Consistent marginals for the spin-(½, 1) XY chain with single-ion anisotropy

Each cell n ∈ ℤ has spins aₙ and bₙ of lengths ½ and 1 (ħ = 1), and

H = Σₙ [−aˣₙbˣₙ − bˣₙaˣₙ₊₁ − 0.5 (aʸₙbʸₙ + bʸₙaʸₙ₊₁) + 0.5 (bᶻₙ)²].

Bound the ground-state energy per cell, e, by requiring a cluster's density matrix to look translation invariant.

Gaps and percentages come from the printed, rounded numbers, unless stated otherwise.

On the consecutive sites a₁, b₁, a₂, b₂, a₃, b₃ (written a₁…b₃), sharing each term equally among its copies gives

K = −(1/3) (aˣ₁bˣ₁ + aˣ₂bˣ₂ + aˣ₃bˣ₃) − (1/2) (bˣ₁aˣ₂ + bˣ₂aˣ₃) − (1/6) (aʸ₁bʸ₁ + aʸ₂bʸ₂ + aʸ₃bʸ₃) − (1/4) (bʸ₁aʸ₂ + bʸ₂aʸ₃) + (1/6) [(bᶻ₁)² + (bᶻ₂)² + (bᶻ₃)²],

whose translates add up to H. The sectors of K begin at −0.83121 for even parity of the number of steps down from all spins up and −0.83121 for odd. So e ≥ −0.8313 (bounds are verified and rounded outwards). Averaged over translations, the true state has the same reduced density matrix (marginal) on a₁…b₂ and a₂…b₃, and minimizing ⟨K⟩ under that condition raises the bound to −0.8181. To see what matters, each row below requires one more operator to have the same mean on all its copies in the cluster. Each was picked for its gain and simplicity, from up to 13 tried at that step.

operator | copies' means in the previous optimal density matrix | e ≥ | part of the full gain so far | lost if only this row is dropped (from unrounded values)
(bᶻₙ)² | 0.40, 0.39, 0.26 | −0.8249 | 48% | 13%
aᶻₙbᶻₙ | −0.081, −0.041, −0.059 | −0.8232 | 61% | under 0.1%
aˣₙbˣₙ | 0.467, 0.452, 0.463 | −0.8193 | 91% | 21%
(bˣₙ)² | 0.979, 0.979, 0.988 | −0.8185 | 97% | 6%
aʸₙbʸₙ | 0.082, 0.079, 0.082 | −0.8184 | 98% | 1%

The multipliers of these conditions add terms that cancel between translates. Rounded, they give the certificate

K′ = −0.04 aˣ₁bˣ₁ − 0.64 aˣ₂bˣ₂ − 0.32 aˣ₃bˣ₃ − 0.5 bˣ₁aˣ₂ − 0.5 bˣ₂aˣ₃ − 0.12 aʸ₁bʸ₁ − 0.26 aʸ₂bʸ₂ − 0.12 aʸ₃bʸ₃ − 0.25 bʸ₁aʸ₂ − 0.25 bʸ₂aʸ₃ + 0.12 (bᶻ₁)² + 0.3 (bᶻ₂)² + 0.08 (bᶻ₃)² − 0.02 aᶻ₁bᶻ₁ + 0.02 aᶻ₂bᶻ₂ − 0.12 (bˣ₁)² − 0.06 (bˣ₂)² + 0.18 (bˣ₃)².

The sectors of K′ begin at −0.81845 for even parity and −0.81845 for odd. So e ≥ −0.8185. The last row's −0.8184 uses the multipliers before rounding, and the full −0.8181 uses all the conditions, in separate certificates.

Matrix-product states of bond dimension χ give e ≤ −0.8163 (χ = 2), −0.81702 (χ = 4) and −0.81703 (χ = 8 to 32). The best product state found has −0.78078, so the correlation energy is about 0.03625. The table's three lower bounds impose no condition, equal means for the terms of H, and equal marginals. The gap from the third to −0.81703 is given relative to the correlation energy.

best cluster tried of each length | states | no condition | terms of H | marginals | gap | time
b₁a₂b₂ | 18 | −0.835 | −0.835 | −0.835 | 50% | 0.02 s
a₁…b₂ | 36 | −0.859 | −0.835 | −0.833 | 44% | 0.03 s
a₁…a₃ | 72 | −0.832 | −0.8211 | −0.8211 | 11% | 0.05 s
a₁…b₃ | 216 | −0.8313 | −0.8190 | −0.8181 | 3.0% | 0.4 s
a₁…a₄ | 432 | −0.829 | −0.8183 | −0.81799 | 2.6% | 3 s

Hence −0.81799 ≤ e ≤ −0.81703. The lower bound comes from the marginals on a₁…a₄, by a separate certificate that is not printed. On a₁…a₄, operators outside H close 24% of the gap left at −0.8183.

uncertified mean | optimum on 6 spins | on 7 | trial state
aˣₙbˣₙ | 0.461 | 0.462 | 0.464
bˣₙaˣₙ₊₁ | 0.462 | 0.462 | 0.464
aʸₙbʸₙ | 0.080 | 0.080 | 0.075
bʸₙaʸₙ₊₁ | 0.080 | 0.080 | 0.075
(bᶻₙ)² | 0.371 | 0.371 | 0.372
aᶻₙbᶻₙ | −0.057 | −0.057 | −0.054
(bˣₙ)² | 0.981 | 0.981 | 0.982

The optimum has entropy 1.02 bits on a₁…b₃ but 1.16 on a₁…b₂, a drop that no translation-invariant state can have. On a₁…a₄ the drop is 1.1 bits.

With coefficient g on O = (bᶻₙ)², equal marginals within a₁…b₃ and freshly optimized trial states with χ ≤ 16 give:

g | e ≥ | e ≤ | product state | gap | ⟨O⟩ at the optimum | in the trial state
0.25 | −0.91785 | −0.91727 | −0.88278 | 1.7% | 0.428 | 0.430
0.5 | −0.8181 | −0.81703 | −0.78078 | 3.0% | 0.371 | 0.372
0.75 | −0.7321 | −0.7305 | −0.6930 | 4.3% | 0.319 | 0.320
1 | −0.6582 | −0.6564 | −0.6180 | 4.7% | 0.273 | 0.274
1.5 | −0.5405 | −0.5383 | −0.5000 | 5.7% | 0.202 | 0.202